Relaxation of a shock in a biased exclusion process with up to 2 particles a site

A particle hops from a site with a to a neighbour with b at rate u(a)v(b) times 25/26 to the right and 1/26 to the left, where u(1…2) = 1, 3 and v(0…1) = 3, 2. Detailed balance makes minus the generator similar to a symmetric H = Σhᵢ on the infinite chain. Bound Δ, the infimum of its positive spectrum over finite changes to the empty chain, the full chain and the kink that is empty on the left and full on the right.

All bounds are rounded outwards (lower ones down, upper ones up). The percentage width comes from the printed bounds, as does the percentage after “at least”, which is rounded down.

By occupations, minus the generator has these nonzero blocks on one bond:
01 10: [[3,−3], [−75,75]]/26, eigenvalues 0, 3
02 11 20: [[9,−9,0], [−50,52,−2], [0,−225,225]]/26, characteristic polynomial x(676x² − 7436x + 13293), eigenvalues 0, 2.25, 8.75
12 21: [[3,−3], [−75,75]]/13, eigenvalues 0, 6
The largest eigenvalue of any block is at most 44/5. The slowest blocks on two bonds are
001 010 100: [[3,−3,0], [−75,78,−3], [0,−75,75]]/26, eigenvalues 0, 63/26, 93/26
002 011 020 101 110 200: [[9,−9,0,0,0,0], [−50,55,−2,−3,0,0], [0,−225,234,0,−9,0], [0,−75,0,78,−3,0], [0,0,−50,−75,127,−2], [0,0,0,0,−225,225]]/26, eigenvalues 0, 2.01, 3.18, 4.75, 8.77, …
012 021 102 111 120 201 210: [[9,−6,−3,0,0,0,0], [−150,159,0,−9,0,0,0], [−75,0,84,−9,0,0,0], [0,−50,−50,104,−2,−2,0], [0,0,0,−225,231,0,−6], [0,0,0,−225,0,228,−3], [0,0,0,0,−150,−75,225]]/26, eigenvalues 0, 2.71, 4.12, 6.55, 7.63, …
022 112 121 202 211 220: [[9,−9,0,0,0,0], [−50,58,−6,−2,0,0], [0,−150,156,0,−6,0], [0,−225,0,234,−9,0], [0,0,−150,−50,202,−2], [0,0,0,0,−225,225]]/26, eigenvalues 0, 2.13, 5.67, 7.57, 8.84, …
122 212 221: [[3,−3,0], [−75,78,−3], [0,−75,75]]/13, eigenvalues 0, 63/13, 93/13

Upper bounds. A lone particle or hole has the band w(1 − (5/13)cos k), with w = 3 or 6, so Δ ≤ 24/13. A kink's sector has exactly one zero mode, so by min–max the second level of any truncation is at least Δ. The configurations …0022…, …001122…, …0010122…, …002022…, …0012122… give [[9,−9,0,0,0], [−50,61,−3,−2,−6], [0,−75,87,0,0], [0,−225,0,243,0], [0,−150,0,0,165]]/26, whose lowest level is about 0.00633 and whose second is at most 2.07. A droplet, a few particles in the empty chain or holes in the full one, has no zero mode, so its first level counts. It is taken up to translation, at k = 0. Keeping more and more configurations:
sector of | configurations kept | Δ ≤ | seconds, including any abandoned larger truncations
…0022… | 5, 19, 147 | 2.07, 1.853, 1.8132 | 0.8
…00122… | 6, 22, 164 | 2.64, 2.12, 1.93 | 0.8
…00200… | 3, 5, 9, 15, 31 | 3.86, 3.67, 3.62, 3.62, 3.62 | 0.05
…002100… | 8, 19, 53, 134, 526 | 5.52, 5.32, 5.28, 5.28, 5.28 | 1
…22022… | 3, 5, 9, 15, 31 | 6.16, 6.03, 6.02, 6.02, 6.02 | 0.05
…220122… | 8, 19, 53, 134, 526 | 7.29, 7.24, 7.24, 7.24, 7.24 | 1

Lower bounds. Let εₘ be the least nonzero level of m consecutive terms with open ends. Terms more than 1 apart commute, so their products are ≥ 0, and ‖h‖ ≤ 44/5. Squaring the block and adding its translates, as Knabe did, then gives Δ ≥ (mεₘ − 44/5)/(m − 1). Gosset and Mozgunov's weights j(m + 1 − j) on the terms give (28/27)(ε₆ − 33/35) at m = 6. More flexibly, a semidefinite program makes Σᵢⱼhᵢhⱼ/(m − |i − j|) − γΣhᵢ/m + Y⊗1 − 1⊗Y ≥ 0 on the block, where Y acts on the excited states of m − 1 terms, within each class of strings that they connect. Over all translates Y cancels and only distant products are missing, so H² ≥ γH and Δ ≥ γ.
m | largest matrix | εₘ ≥ | particles in it | Knabe | Gosset–Mozgunov | unknowns in Y | γ | seconds
2 | 7 | 2.006 | 2 | none | none | 5 | 1.800 | 0.03
3 | 19 | 1.919 | 4 | none | none | 57 | 1.8080 | 0.06
4 | 51 | 1.859 | 4 | none | 0.117 | 513 | 1.8096 | 0.3
5 | 141 | 1.836 | 4 | 0.095 | 0.633 | 4355 | 1.8098 | 18
6 | 393 | 1.826 | 4 | 0.4312 | 0.915 | – | not run | 0.3

What mattered at m = 4. Each version of that inequality is limited by a worst block state (uncertified), whose products at distance 0, 1, … add up to about the best γ, in units of its energy. With Y = 0 it has 9, 29, 59, 3% of its energy on successive terms, whereas Y forces equal shares.
version | % of its energy in the leading parts of h, by particles n on the bond | products by distance | γ
Y = 0 | n = 2: 60, n = 1: 37, n = 3: 3 | 2.636, −1.019, 0.001, ≈0 | 1.61
no products beyond distance 1 | n = 1: 51, n = 2: 47, n = 3: 2 | 2.699, −0.891 | 1.8080
full | n = 1: 51, n = 2: 47, n = 3: 2 | 2.702, −0.893, 0.001, ≈0 | 1.8096

So 1.8098 ≤ Δ ≤ 1.8132, a width of 0.19% of the upper bound. The sector of …0022… therefore has a level at least 1.7% below the lone particle's and hole's bands.